Bound states of a network with six attractive vertices and three leads

The wires are AC, AD, BE, DK, EF, EH, HJ of length 1; AB, EG, FJ, GI, HK, KL of length 2. Half-infinite leads start at B, G and J. A continuous ψ has the energy ∫ψ′² + Σαψ(vertex)², with α = −1 at A, B, D, F, H and L; α = 0 at C and J; α = 2 at E, G, I and K. Count the levels λ = −κ² below the continuum, and bound them.

Bounds on λ and κ are rounded outwards (lower ones down, upper ones up), and for the supersolution κ coth κℓ is rounded down and κ/sinh κℓ up. Percentages and factors come from the printed bounds, and are rounded up.

For given vertex values, named after the vertices, the least energy is approached with ψ linear on the wires and nearly constant on the leads:

3A²/2 + B²/2 + C² + D² + 11E²/2 + F²/2 + 3G² + 3H²/2 + 5I²/2 + 3J²/2 + 4K² − L²/2 − AB − 2AC − 2AD − 2BE − 2DK − 2EF − EG − 2EH − FJ − GI − 2HJ − HK − KL
= (C − A)² + (5/2)(I − G/5)² + (29/10)(G − 5E/29)² − (1/2)(L + K)² + (1/2)(A − B − 2D)² − (D + B + K)² + (B − E + K)² + (1/2)(F − 2E − J)² + (J − E − H)² + (41/29)(E − 58H/41 + 29K/41)² − (191/82)(H − 75K/191)² + (793/191)K².

With three negative squares, there are exactly three negative levels.

Cutting every wire at its midpoint lowers all levels, and forcing ψ = 0 at a vertex's neighbours raises the lowest. Either way, each attractive vertex is left at the centre of a star, whose κ solves one equation.

vertex | cut star | pinned star
A, H | κ[2 tanh(κ/2) + tanh(κ)] = 1, κ ≤ 0.745 | unbound: Σ1/ℓ = 5/2 ≥ 1
B | κ[1 + tanh(κ/2) + tanh(κ)] = 1, κ ≤ 0.562 | unbound: Σ1/ℓ = 3/2 ≥ 1
D | κ[2 tanh(κ/2)] = 1, κ ≤ 1.044 | unbound: Σ1/ℓ = 2 ≥ 1
F | κ[tanh(κ/2) + tanh(κ)] = 1, κ ≤ 0.888 | unbound: Σ1/ℓ = 3/2 ≥ 1
L | κ[tanh(κ)] = 1, κ ≤ 1.2 | κ[coth(2κ)] = 1, κ ≥ 0.957

So −1.44 ≤ λ₁ ≤ −0.915.

For given vertex values, the least energy plus κ²∫ψ² is a quadratic form. Its matrix Q has the diagonal α + κ×(leads) + Σκ coth κℓ and the off-diagonals −κ/sinh κℓ. At κ = 0.98, (κ coth κℓ, κ/sinh κℓ) is (1.301, 0.857) for ℓ = 1; (1.019, 0.282) for ℓ = 2. Rounded down and applied to (3, 1, 2, 4, 1, 1, 1, 2, 1, 1, 4, 60), Q gives

A: 2.621×3 − 0.282×1 − 0.857×(2 + 4) = 2.439
B: 2.300×1 − 0.282×3 − 0.857×1 = 0.597
C: 1.301×2 − 0.857×3 = 0.031
D: 1.602×4 − 0.857×(3 + 4) = 0.409
E: 6.922×1 − 0.857×(1 + 1 + 2) − 0.282×1 = 3.212
F: 1.320×1 − 0.857×1 − 0.282×1 = 0.181
G: 5.018×1 − 0.282×(1 + 1) = 4.454
H: 2.621×2 − 0.857×(1 + 1) − 0.282×4 = 2.4
I: 3.019×1 − 0.282×1 = 2.737
J: 3.300×1 − 0.282×1 − 0.857×2 = 1.304
K: 5.339×4 − 0.857×4 − 0.282×(2 + 60) = 0.444
L: 0.019×60 − 0.282×4 = 0.012

Such a positive vector with no negative row (a supersolution) makes Q positive semidefinite, so λ₁ ≥ −0.9604. In general Q has one negative pivot for each level below −κ². Take the pivots from A to L.

At κ = 0.977 they are 2.62, 2.26, 1.02, 1.23, 6.59, 1.21, 5.00, 2.49, 3.00, 2.91, 4.70, 6.1×10⁻⁵, and at 0.976 the negative one is L's −0.00087, so −0.9546 ≤ λ₁ ≤ −0.9525.
At κ = 0.551 they are 1.89, 1.25, 0.585, 0.232, 4.84, 0.600, 3.88, 1.64, 2.64, 1.34, −0.459, 0.057, and at 0.55 the negative ones are K's −0.56 and L's −0.0084, so −0.3037 ≤ λ₂ ≤ −0.3025.
At κ = 0.262 they are 1.59, 0.686, 0.280, −1.67, 5.00, 0.372, 3.28, 1.29, 2.48, 0.0058, 3.91, −0.513, and at 0.261 the negative ones are D's −1.7, K's −53 and L's −0.45, so −0.06865 ≤ λ₃ ≤ −0.06812.

Against those upper bounds, κ² of the deepest cut stars overstates the binding energies by at most 52%, a factor of 3.7 and a factor of 12, and the supersolution, with κ set just above the numerical ground state's, overstates the first by at most 0.83%.